Replacing the long-range repulsion in a C₁₂H₁₂ hydrocarbon with one square by a short-range lower bound

The molecule is C₁₂H₁₂, with the SMILES C=CC=C1C(=C)C(C=C)=C1C=C. Its 12 carbons, numbered in that order, have one π orbital each, and the 12 bonds are 1–2–3–4–5–6, 7–8–9, 10–11–12, 4–10, 5–7 and 7–10. The Hamiltonian is H = −t Σ hᵢⱼ + U Σ nᵢ↑nᵢ↓ + Σ Vᵢⱼ(nᵢ − 1)(nⱼ − 1), where hᵢⱼ = Σσ (c†ᵢσ cⱼσ + h.c.) hops along a bond. Here t = 2.4 eV and U = 11.26 eV. The geometry is idealized as flat, with bonds of 1.4 Å, regular rings, radial bonds from the rings and 120° angles in the chains; 1–2–3–4, 2–3–4–10, 10–7–8–9 and 4–10–11–12 are trans. The last sum has each pair of atoms once. At r Å apart, Vᵢⱼ is Ohno's form U/√(1 + (Ur/14.4)²) rounded to 0.01 eV, which at the shortest distances gives 7.59 eV at 1.40 Å, 6.11 eV at 1.98 Å and 5.25 eV at 2.425 Å.

E₀ is the lowest energy of this finite Pariser–Parr–Pople model with 12 π electrons. How much of the repulsion can a short-range model keep, while staying below it as an operator?

Bounds are rounded outwards (lower ones down, upper ones up), and the uniform repulsion W is rounded down. Errors come from the printed numbers.

Up to one-body terms the repulsion is ½Σᵢⱼ Vᵢⱼnᵢnⱼ, with Vᵢᵢ = U. Some of its rows are:
atom 1: 11.26, 7.59, 5.25, 3.67, 3.08, 2.99, 2.50, 2.03, 1.87, 2.79, 2.44, 1.98
atom 2: 7.59, 11.26, 7.59, 5.25, 4.30, 4.06, 3.24, 2.50, 2.28, 3.60, 2.93, 2.32
atom 3: 5.25, 7.59, 11.26, 7.59, 4.99, 3.98, 3.98, 2.91, 2.50, 4.99, 3.98, 2.93
atom 4: 3.67, 5.25, 7.59, 11.26, 7.59, 4.99, 6.11, 3.98, 3.24, 7.59, 4.99, 3.60
atom 5: 3.08, 4.30, 4.99, 7.59, 11.26, 7.59, 7.59, 4.99, 4.30, 6.11, 3.98, 3.24
atom 6: 2.99, 4.06, 3.98, 4.99, 7.59, 11.26, 4.99, 3.98, 4.06, 3.98, 2.91, 2.50

Put xᵢ = nᵢ − 1, so that Σxᵢ = 0; all eigenvalues below are on such neutral vectors. If V − W is positive semidefinite on them, dropping ½x·(V − W)x can only lower the energy. This is Onsager's argument, and it leaves the repulsion W and a one-body potential. The simpler model's ground state, tried in the full H, also gives an upper bound. A uniform on-site W can be as large as V's least eigenvalue, 1.593 eV, whose charge pattern is (0.02, −0.08, 0.22, −0.46, 0.44, −0.13, −0.46, 0.20, −0.06, 0.46, −0.21, 0.06). With W = 1.59 eV, the dropped term's mean in H's numerical ground state is spread over V's eigenvectors as follows.

eigenvalue v | ⟨x²⟩ along it | ½(v − 1.59)⟨x²⟩
1.593 | 0.6687 | 0.001
2.371 | 0.5962 | 0.233
2.539 | 0.5811 | 0.276
2.898 | 0.5843 | 0.382
3.629 | 0.5427 | 0.553
4.359 | 0.4917 | 0.681
5.937 | 0.2800 | 0.609
7.800 | 0.1646 | 0.511
11.474 | 0.1287 | 0.636
13.850 | 0.0857 | 0.525
18.298 | 0.0562 | 0.469

A small semidefinite program then chooses, for each of three ranges, a W that is positive semidefinite on neutral vectors and makes that mean nearly least, and V − W ⪰ 0 is checked exactly after rounding. The longest-ranged W is not shown. The table has each entry where some W isn't 0.

atom or pair | V | W on-site | W up to one bond
1 | 11.26 | 5.69 | 6.15
2 | 11.26 | 0.80 | 4.14
3 | 11.26 | 3.28 | 4.16
4 | 11.26 | 0.85 | 3.21
5 | 11.26 | 0.40 | 4.47
6 | 11.26 | 5.09 | 6.39
7 | 11.26 | 1.60 | 3.98
8 | 11.26 | 1.78 | 5.17
9 | 11.26 | 4.27 | 5.65
10 | 11.26 | 1.74 | 3.46
11 | 11.26 | 0.97 | 4.95
12 | 11.26 | 5.10 | 6.08
1–2 | 7.59 | 0 | 1.72
2–3 | 7.59 | 0 | 1.03
3–4 | 7.59 | 0 | 1.19
4–5 | 7.59 | 0 | 0.85
4–10 | 7.59 | 0 | 0.74
5–6 | 7.59 | 0 | 2.46
5–7 | 7.59 | 0 | 1.11
7–8 | 7.59 | 0 | 1.65
7–10 | 7.59 | 0 | 0.95
8–9 | 7.59 | 0 | 2.18
10–11 | 7.59 | 0 | 1.24
11–12 | 7.59 | 0 | 2.15

Each interacting model's energy is certified by Barta's inequality in Lieb's cone of spin-reflection-positive states, in about 5.2 s. The best determinant found, which breaks spin symmetry with |n↑ − n↓| up to 0.47, gives −23.049 eV, which is 1.899 eV above the last row's upper bound. Errors are measured from that bound, as shares of this correlation energy.

W | largest eigenvalue of V − W | dropped term's mean in H's state | Σ⟨nᵢ↑nᵢ↓⟩ in the simpler model | E₀ ≥ | E₀ ≤ | lower bound's error
none (Hartree) | 18.30 | 8.199 | 3.00 | −35.353 | −22.282 | 548%
uniform on-site | 16.71 | 4.876 | 2.65 | −30.863 | −23.537 | 311%
on-site | 15.59 | 3.026 | 2.36 | −28.597 | −24.087 | 192%
up to one bond | 11.11 | 1.564 | 2.28 | −26.696 | −24.723 | 92%
up to two bonds | 6.75 | 0.721 | 2.16 | −25.713 | −24.899 | 40%
all of V | 0.00 | 0.000 | 2.09 | −24.949 | −24.948 | –

Cutting V off in the fluctuations x, while keeping the one-body potential, isn't safe. Taking U alone or U and the bonds' Vᵢⱼ as W leaves least eigenvalues of −9.67 and −10.66 eV in V − W, and gives energies of about −14.436 and −35.287 eV, the first of which is above E₀.